One electron on the bare nuclei of C₄H₁₀O (SMILES CCCOC)

The 15 nuclei of C₄H₁₀O are fixed by this idealized Z-matrix, in bohr and degrees:
C1
C2 C1 2.85
C3 C2 2.9 C1 112
O4 C3 2.7 C2 108 C1 180
C5 O4 2.7 C3 112 C2 180
H6 C1 2.05 C2 111 C3 −60
H7 C1 2.05 C2 110 C3 180
H8 C1 2.05 C2 111 C3 60
H9 C2 2.05 C1 110 H6 60
H10 C2 2.05 C1 110 H6 180
H11 C3 2.05 C2 110 C1 60
H12 C3 2.05 C2 110 C1 −60
H13 C5 2.05 O4 108 C3 180
H14 C5 2.05 O4 110 C3 −60
H15 C5 2.05 O4 110 C3 60
One nonrelativistic electron in ℝ³ has H = −½Δ − Σ Zᵢ/rᵢ in atomic units. We enclose the deepest levels of this ion, C₄H₁₀O⁴¹⁺.

Bounds are rounded outwards (lower ones down, upper ones up). Percentages come from the printed numbers.

Near a nucleus Z, the other 14 attract by Φ + U₁ + U₂ + …, where the multipole Uₗ has the angular mean square (Mₗrˡ)²/(2l+1), so M₁ is the field. Its 1s level should be near e = −Z²/2 − Φ. Distances are shown rounded, but all sums use them unrounded.
C1: Φ = 6/2.85 + 6/4.77 + 8/7.09 + 6/9.24 + 3×1/2.05 + 2×1/4.04 + 2×1/5.23 + 1/10.9 + 2×1/9.55 ≈ 7.784, so e ≈ −25.784. The fields, 0.74 from C2, 0.26 from C3, 0.24 from H6, 0.24 from H7 and 10 more, combine to M₁ = 1.13; M₂ = 0.234 and M₃ = 0.200.
C2: Φ = 6/2.85 + 6/2.9 + 8/4.53 + 6/6.99 + 2×1/4.06 + 1/4.04 + 2×1/2.05 + 2×1/4.08 + 1/8.39 + 2×1/7.61 ≈ 9.384, so e ≈ −27.384. The fields, 0.74 from C1, 0.71 from C3, 0.39 from O4, 0.24 from H9 and 10 more, combine to M₁ = 0.882; M₂ = 0.291 and M₃ = 0.223.
C3: Φ = 6/4.77 + 6/2.9 + 8/2.7 + 6/4.48 + 2×1/5.25 + 1/6.54 + 2×1/4.03 + 2×1/2.05 + 1/6.22 + 2×1/4.96 ≈ 10.200, so e ≈ −28.200. The fields, 1.1 from O4, 0.71 from C2, 0.30 from C5, 0.26 from C1 and 10 more, combine to M₁ = 0.923; M₂ = 0.392 and M₃ = 0.268.
O4: Φ = 6/7.09 + 6/4.53 + 2×6/2.7 + 2×1/7.70 + 1/8.56 + 2×1/4.93 + 4×1/3.91 + 1/3.86 ≈ 8.680, so e ≈ −40.680. The fields, 0.82 from C3, 0.82 from C5, 0.29 from C2, 0.12 from C1 and 10 more, combine to M₁ = 1.19; M₂ = 0.475 and M₃ = 0.194.
C5: Φ = 6/9.24 + 6/6.99 + 6/4.48 + 8/2.7 + 2×1/9.57 + 1/10.9 + 2×1/7.46 + 2×1/4.96 + 3×1/2.05 ≈ 8.246, so e ≈ −26.246. The fields, 1.1 from O4, 0.30 from C3, 0.24 from H13, 0.24 from H14 and 10 more, combine to M₁ = 1.43; M₂ = 0.361 and M₃ = 0.250.

Cutting space into disjoint balls and their exterior, with Neumann conditions, lowers every level. For a nucleus alone in a ball of radius d, the slopes of hydrogen's regular s and p solutions at Zd give floors, in units of Z²: O (d = 0.7) has its first two levels above −0.503×64 and −0.181×64; C (d = 0.9) has its first two levels above −0.504×36 and −0.183×36; H (d = 0.6) has no level under −2.557. In O4's ball the others attract by at most Σ Z/(distance − 0.7) ≈ 6/6.39 + 6/3.83 + 2×6/2 + 2×1/7.005 + 1/7.86 + 2×1/4.23 + 4×1/3.21 + 1/3.16, which rounds up to 11.0. The exterior's potential is harmonic, so it is lowest on some ball's surface. For each ball, here are that attraction, the floors under its first two levels, and the floor under the potential on its surface.
ball | others | first | second | surface
C1 | 10.7 | −28.9 | −17.3 | −17.4
C2 | 13.1 | −31.3 | −19.7 | −19.8
C3 | 14.4 | −32.6 | −21.0 | −21.1
O4 | 11.0 | −43.2 | −22.6 | −22.5
C5 | 11.6 | −29.8 | −18.2 | −18.3
H11 (the worst H) | 13.0 | −15.6 | – | −14.7
So at most 5 levels lie under ρ = −22.6, set by O4's second level, and the ground energy is at least −43.2, against −882 for the united atom.

With that count, Temple's lower bound lies about σ²/(−22.6 − e) under the energy of a trial function with variance σ². A plain 1s has σ² ≈ M₁²/Z² + 9M₂²/2Z⁴ + 45M₃²/Z⁶. The factor 1 + Σ Uₗ(1/(lZ²) + r/((l+1)Z)), over l ≤ L, cancels those multipoles and gains about 9M₁²/4Z⁴ + 15M₂²/2Z⁶ + 525M₃²/8Z⁸.
C1: σ² ≈ 1.13²/36 + 0.234²/288 + 0.200²/1037 ≈ 0.036, and with every remainder bounded it is at most 0.036, costing 0.036/3.18 = 0.011. Polarizing gains 0.0022 + 8.8×10⁻⁶ + 1.6×10⁻⁶, and leaves σ² ≤ 0.00043, 0.00011, 5.9×10⁻⁵ for L = 1, 2, 3.
C2: σ² ≈ 0.882²/36 + 0.291²/288 + 0.223²/1037 ≈ 0.022, and with every remainder bounded it is at most 0.023, costing 0.023/4.78 = 0.0048. Polarizing gains 0.0014 + 1.4×10⁻⁵ + 1.9×10⁻⁶, and leaves σ² ≤ 0.00041, 8.8×10⁻⁵, 2.6×10⁻⁵ for L = 1, 2, 3.
C3: σ² ≈ 0.923²/36 + 0.392²/288 + 0.268²/1037 ≈ 0.024, and with every remainder bounded it is at most 0.025, costing 0.025/5.60 = 0.0045. Polarizing gains 0.0015 + 2.5×10⁻⁵ + 2.8×10⁻⁶, and leaves σ² ≤ 0.00071, 0.00013, 3.5×10⁻⁵ for L = 1, 2, 3.
O4: σ² ≈ 1.19²/64 + 0.475²/910 + 0.194²/5825 ≈ 0.022, and with every remainder bounded it is at most 0.023, costing 0.023/18.1 = 0.0013. Polarizing gains 0.00078 + 6.5×10⁻⁶ + 1.5×10⁻⁷, and leaves σ² ≤ 0.00027, 1.3×10⁻⁵, 4.9×10⁻⁶ for L = 1, 2, 3.
C5: σ² ≈ 1.43²/36 + 0.361²/288 + 0.250²/1037 ≈ 0.057, and with every remainder bounded it is at most 0.058, costing 0.058/3.65 = 0.016. Polarizing gains 0.0036 + 2.1×10⁻⁵ + 2.4×10⁻⁶, and leaves σ² ≤ 0.00098, 0.00023, 0.00015 for L = 1, 2, 3.

Lehmann's method treats the 5 functions together: if (H−λ)(H−ρ) is negative on the span of m of them, m levels lie between λ and ρ. Terms between sites are bounded by Cauchy–Schwarz. This and Ritz's upper bounds take 0.8 s of interval arithmetic. The table has each level's enclosure without polarization, its widths before rounding as L grows, and the best enclosure.
level | near | L=0 | widths at L=1, 2, 3 | best | width/Φ
1 | O4 | [−40.6813, −40.6799] | 1×10⁻⁵, 7×10⁻⁷, 2×10⁻⁷ | [−40.6807766, −40.6807762] | 5×10⁻⁶%
2 | C3 | [−28.2043, −28.1998] | 0.0001, 2×10⁻⁵, 6×10⁻⁶ | [−28.201322, −28.201315] | 7×10⁻⁵%
3 | C2 | [−27.3890, −27.3842] | 9×10⁻⁵, 2×10⁻⁵, 6×10⁻⁶ | [−27.385631, −27.385625] | 6×10⁻⁵%
4 | C5 | [−26.262, −26.245] | 0.0003, 6×10⁻⁵, 4×10⁻⁵ | [−26.24949, −26.24944] | 0.0006%
5 | C1 | [−25.796, −25.784] | 0.0001, 3×10⁻⁵, 2×10⁻⁵ | [−25.78662, −25.78659] | 0.0004%

The C levels spread over at least 2.41, from C3 up to C1. To more digits C5's e is in [−26.2458442, −26.2458441], so level 4 lies between 0.00359 and 0.00365 below it. The balls' −43.2 was 6.2% too low.